Barta's bound for the XXZ model on a polyhedron of 12 triangles and 3 quadrilaterals

For 11 spins 1/2, H = Σ (−SᵢˣSⱼˣ − SᵢʸSⱼʸ − 0.5 SᵢᶻSⱼᶻ) over 24 bonds: the path 1–2–…–11, 1–3, 1–7, 2–4, 2–6, 2–7, 3–7, 3–8, 4–11, 5–9, 5–10, 5–11, 6–9, 8–11, 9–11. Bound the lowest energy E with total Sᶻ = 1/2, and the step from E to the lowest energy with Sᶻ = 3/2.

Bounds are rounded outwards (lower ones down, upper ones up) unless marked “about”, and the stars' minima are rounded down. Errors and the step's range come from the printed bounds.

Every exchange element is −1/2, though the graph has odd loops, so E ≥ min Hψ/ψ for any ψ > 0 on the 462 configurations with 5 spins down. If a counts antiparallel bonds, ψ = 1 has Hψ/ψ = −3 − 0.25a. As a is at most 18 and averages 24×2×5×6/(11×10) = 144/11, −7.5 ≤ E ≤ −6.272.

Take ψ = tᵃ with t = 1.05. Exchanging an antiparallel bond's spins adds −½t^(the change in a) to the diagonal energy. The worst configuration at each a:
a | configurations | down spins of the worst | Hψ/ψ
18 | 1 | {1,4,6,8,10} | 1.5 − ½(6t⁻² + 12t⁻³) ≥ −6.405
17 | 6 | {2,3,5,7,9} | 1.25 − ½(2 + 4t⁻¹ + 5t⁻² + 4t⁻³ + 2t⁻⁵) ≥ −6.434
16 | 33 | {3,4,5,7,9} | 1 − ½(2t + 4 + 2t⁻¹ + 4t⁻² + 4t⁻³) ≥ −6.545
15 | 78 | {2,3,5,7,10} | 0.75 − ½(2t² + 2t + 2 + 4t⁻¹ + 3t⁻² + 2t⁻³) ≥ −6.532
14 | 87 | {1,3,4,5,9} | 0.5 − ½(2t² + 4t + 4 + 2t⁻¹ + 2t⁻²) ≥ −6.562
13 | 90 | {3…7} | 0.25 − ½(2t³ + 3t² + 2t + 2 + 2t⁻¹ + 2t⁻²) ≥ −6.471
12 | 93 | {1,2,5,6,9} | −½(2t³ + 4t² + 2t + 4) ≥ −6.413
11 | 30 | {2…6} | −0.25 − ½(t⁵ + 2t³ + 5t² + t + 2) ≥ −6.328
10 | 18 | {1,2,3,4,10} | −0.5 − ½(2t⁵ + 2t³ + 4t² + 2) ≥ −6.139
9 | 20 | {2,3,4,6,7} | −0.75 − ½(2t⁵ + 4t³ + t² + 2) ≥ −5.893
6 | 6 | {1,2,3,4,7} | −1.5 − ½(4t⁵ + 2t³) ≥ −5.211
So E ≥ −6.562. Raising t worsens the row a = 14, and lowering it a = 16. Numerically, those values of a hold 21% and 11% of the true state's weight.

For comparison, a star of d bonds with Sᶻ = m has its lowest level at −Δ/4 − ½√((d+1)²/4 + (Δ² − 1)m²) if |m| ≤ (d − 1)/2, where Δ = −0.5 is the zz coupling. Its polarized states, at Δd/4, lie higher. H is half the sum of the stars of 3, 4 and 5 bonds around every site, with the minima 0.125 − 4/4, 0.125 − ½√(2.5² − 0.75×0.5²) and 0.125 − 6/4, so E ≥ ½(−2×0.875 − 3×1.107 − 6×1.375) = −6.6605.

The eigenvector certifies −6.35364 ≤ E ≤ −6.35363. Barta's and Rayleigh's bounds, each optimized, with parameters counted after symmetry and errors relative to that upper end:
  tᵃ (1 parameter): −6.560 (3.2%) and −6.339 (0.23%)
  a factor per bond and site (5 parameters): −6.534 (2.8%) and −6.3492 (0.070%)
  + pairs at distance 2 (9 parameters): −6.371 (0.27%) and −6.35360 (<0.001%)
  + all pairs (9 parameters): −6.371 (0.27%) and −6.35360 (<0.001%)
Rayleigh's best t is about 1.073, and at its unrounded value Barta's bound is about −6.62.

With 4 spins down, such functions give [−6.151, −6.12944]. So by them alone the step lies between −6.151 + 6.3536 = 0.2026 and −6.12944 + 6.371 = 0.24156. That sector's eigenvector certifies [−6.12951, −6.12950], and the two eigenvectors narrow the difference to [0.22412, 0.22414].